Moment hierarchy for the transverse-field Ising ferromagnet on the square-octagon lattice, J = (−1, −1), h = 3

Spins 1/2 with Pauli matrices X, Y, Z sit on the infinite square-octagon lattice (4.8²). Its 2D cell has four sites (A1 to A4), and A4(0,−1) is A4 shifted by (0,−1) cells. Each cell's six bonds form two symmetry classes:
class 1, J₁ = −1: A1–A2, A1–A3, A2–A4, A3–A4 (making squares)
class 2, J₂ = −1: A1–A4(0,−1), A2–A3(1,0) (making dimers)
H = Σ J ZᵢZⱼ − h Σ Xᵢ counts each bond once, with h = 3. Bound the ground-state energy per site, e.

Bounds and proved ranges are rounded outwards (lower ends down, upper ends up), and a tiny safety margin can shift even round values. Gaps and percentages come from the printed numbers.

Let z₁, z₂ be the means of ⟨ZZ⟩ over each class and x that of ⟨X⟩ over the sites. Then e = −z₁ − 0.5 z₂ − 3x. Squares give a first bound. Products are symmetrized, so that anticommuting strings cancel, and a string outside H is bounded by ±1.
Call A1 site 0 and A2, A3, A4(0,−1) sites 1 to 3, with T₁ = Z₀Z₁+Z₀Z₂, T₂ = Z₀Z₃ and T₃ = X₀. For V = −1.12 + 0.17 T₁ + 0.17 T₂ + T₃,
  0 ≤ V² = 1.2544 − 0.3808 T₁ − 0.3808 T₂ − 2.24 T₃ + 0.0289 T₁² + 0.0578 T₁T₂ + 0.34 T₁T₃ + 0.0289 T₂² + 0.34 T₂T₃ + T₃².
On average T₁ = 2z₁, T₂ = z₂, T₃ = x, T₁² ≤ 4, T₁T₂ ≤ 2, T₁T₃ = 0, T₂² = 1, T₂T₃ = 0 and T₃² = 1, so −0.7616 z₁ − 0.3808 z₂ − 2.24 x ≥ −2.5145.
Multiplying by 1.313 gives e ≥ −3.30154 + R, with the remainder R = −0.00002 z₁ − 0.00001 z₂ − 0.05888 x (rounded away from zero). Since z₁ ≤ 1, z₂ ≤ 1 and x ≤ 1, R ≥ −0.05891. So e ≥ −3.3605.

Any state bounds e from above. These repeat a unit along the given cell vectors, perhaps with commuting or disjoint gates on top, so that interval arithmetic can evaluate them on the infinite lattice.
optimized unit | repeated by | e ≤
four unentangled spins | (1,0) (0,1) | −3 + 10⁻⁶
four spins with 6 commuting gates exp(−iθSᶻSᶻ), one a bond, in local axes | (1,0) (0,1) | −3.1194
one 16-site cluster | (2,0) (1,−2) | −3.1088
one 16-site cluster joined by four 4-site gates | (2,0) (0,2) | −3.1290

The matrix ⟨P†Q⟩ over any list of operators is positive semidefinite in every state. A ground state averaged over symmetries keeps its energy, so entries can be equated under translations and 8 point operations, and many vanish or coincide by spin symmetries and time reversal. Optimizing over the remaining entries, or moments, is a semidefinite program, whose dual certificate is verified in interval arithmetic. The list is centred on A1, with 1 included, and reach is the sum of an operator's sites' distances from the centre, in bonds. For example, with A1, A2, A4(0,−1), A3 as sites 0 to 3, the matrix's real part includes
P \ Q | Z₀ | Z₁ | Z₂ | Z₃ | iY₀
Z₀ | 1 | z₁ | z₂ | z₁ | x
Z₁ | z₁ | 1 | ⟨Z₁Z₂⟩ | ⟨Z₁Z₃⟩ | 0
Z₂ | z₂ | ⟨Z₁Z₂⟩ | 1 | ⟨Z₁Z₂⟩ | 0
Z₃ | z₁ | ⟨Z₁Z₃⟩ | ⟨Z₁Z₂⟩ | 1 | 0
iY₀ | x | 0 | 0 | 0 | 1

rung | operators added (how many) | moments | e ≥ | relative gap to −3.1290 | uncertified z₁, z₂, x | seconds
1 | X, Y, Z to reach 1 (12); H's own bond strings to reach 1 (3) | 16 | −3.1852 | 1.8% | 0.30, 0.30, 0.91 | <0.1
2 | X, Y, Z to reach 3 (51); H's own bond strings to reach 5 (18) | 135 | −3.1369 | 0.25% | 0.21, 0.20, 0.94 | <0.1
3 | other Pauli strings on bonds to reach 3 (72) | 468 | −3.1322 | 0.10% | 0.19, 0.18, 0.95 | 0.2
4 | products of spins two steps apart to reach 2 (72) | 949 | −3.1320 | 0.096% | 0.19, 0.18, 0.95 | 0.8
5 | three-spin products to reach 2 (81) | 1277 | −3.1319 | 0.093% | 0.19, 0.18, 0.95 | 2
6 | X, Y, Z to reach 8 (291); H's own bond strings to reach 7 (33); other Pauli strings on bonds to reach 5 (144) | 6973 | −3.1311 | 0.067% | 0.19, 0.18, 0.95 | 110
Three-spin products live on connected triples.

Starting from rung 5's −3.1319, each group of operators is either dropped or extended by one shell, and the extensions' gains were used to choose rung 6:
operators | e ≥ if dropped | next reach (how many) | moments | e ≥ if extended
X, Y, Z | −3.1358 | 4 (84) | 1867 | −3.1313
H's own bond strings | −3.1319 | 7 (33) | 1578 | −3.1319
other Pauli strings on bonds | −3.1321 | 5 (144) | 2371 | −3.1318
products of spins two steps apart | −3.1319 | 4 (180) | 2763 | −3.1318
three-spin products | −3.1320 | 3 (243) | 1882 | −3.1319
Dropping X, Y, Z costs most, 0.0039 or 134% of that rung's gap. Of the extensions that were run, that of X, Y, Z gains most, 0.0006 or 21% of that rung's gap.

Rung 6 raises the −3.3605 worked out above to −3.1311, with a separate certificate that isn't printed. So −3.1311 ≤ e ≤ −3.1290, which is 0.1290 to 0.1311 below the unentangled state's −3. Quantum Monte Carlo on 1024 sites at temperature 1/10 gives an uncertified −3.1307 ± 0.0008. Minimizing and maximizing a mean under rung 5 and e ≤ −3.1290 bounds it too.
symmetry-averaged mean | rung 6, uncertified | best trial state | proved range
z₁ | 0.187 | 0.182 | 0.155 to 0.229
z₂ | 0.177 | 0.168 | 0.135 to 0.228
x | 0.952 | 0.954 | 0.932 to 0.965
ZZ on A1–A4 (2 steps) | 0.091 | not run | 0.047 to 0.149
ZZ on A1–A2(−1,0) (2 steps) | 0.051 | not run | 0.026 to 0.098
ZZ on A1–A1(1,0) (3 steps) | 0.018 | not run | −0.015 to 0.081
ZZ on A1–A1(0,1) (3 steps) | 0.028 | not run | not run
ZZ on A1–A4(1,−1) (4 steps) | 0.011 | not run | not run

At other values of h, rung 5 and a state with commuting gates, its repeating unit and angles chosen afresh for each row, give these bounds, beside the rung's uncertified means:
h | e ≥ | e ≤ | relative gap | z₁ | z₂ | x | ZZ on A1–A4
0 | −1.5001 | −1.4999 | 0.013% | 1.00 | 1.00 | 0.00 | 1.00
1 | −1.6702 | −1.6689 | 0.078% | 0.88 | 0.88 | 0.35 | 0.88
2 | −2.2320 | −2.2052 | 1.2% | 0.44 | 0.43 | 0.79 | 0.38
4 | −4.0964 | −4.0913 | 0.12% | 0.13 | 0.13 | 0.97 | 0.05
5 | −5.0763 | −5.0737 | 0.051% | 0.10 | 0.10 | 0.98 | 0.03
7 | −7.0541 | −7.0531 | 0.014% | 0.07 | 0.07 | 0.99 | 0.02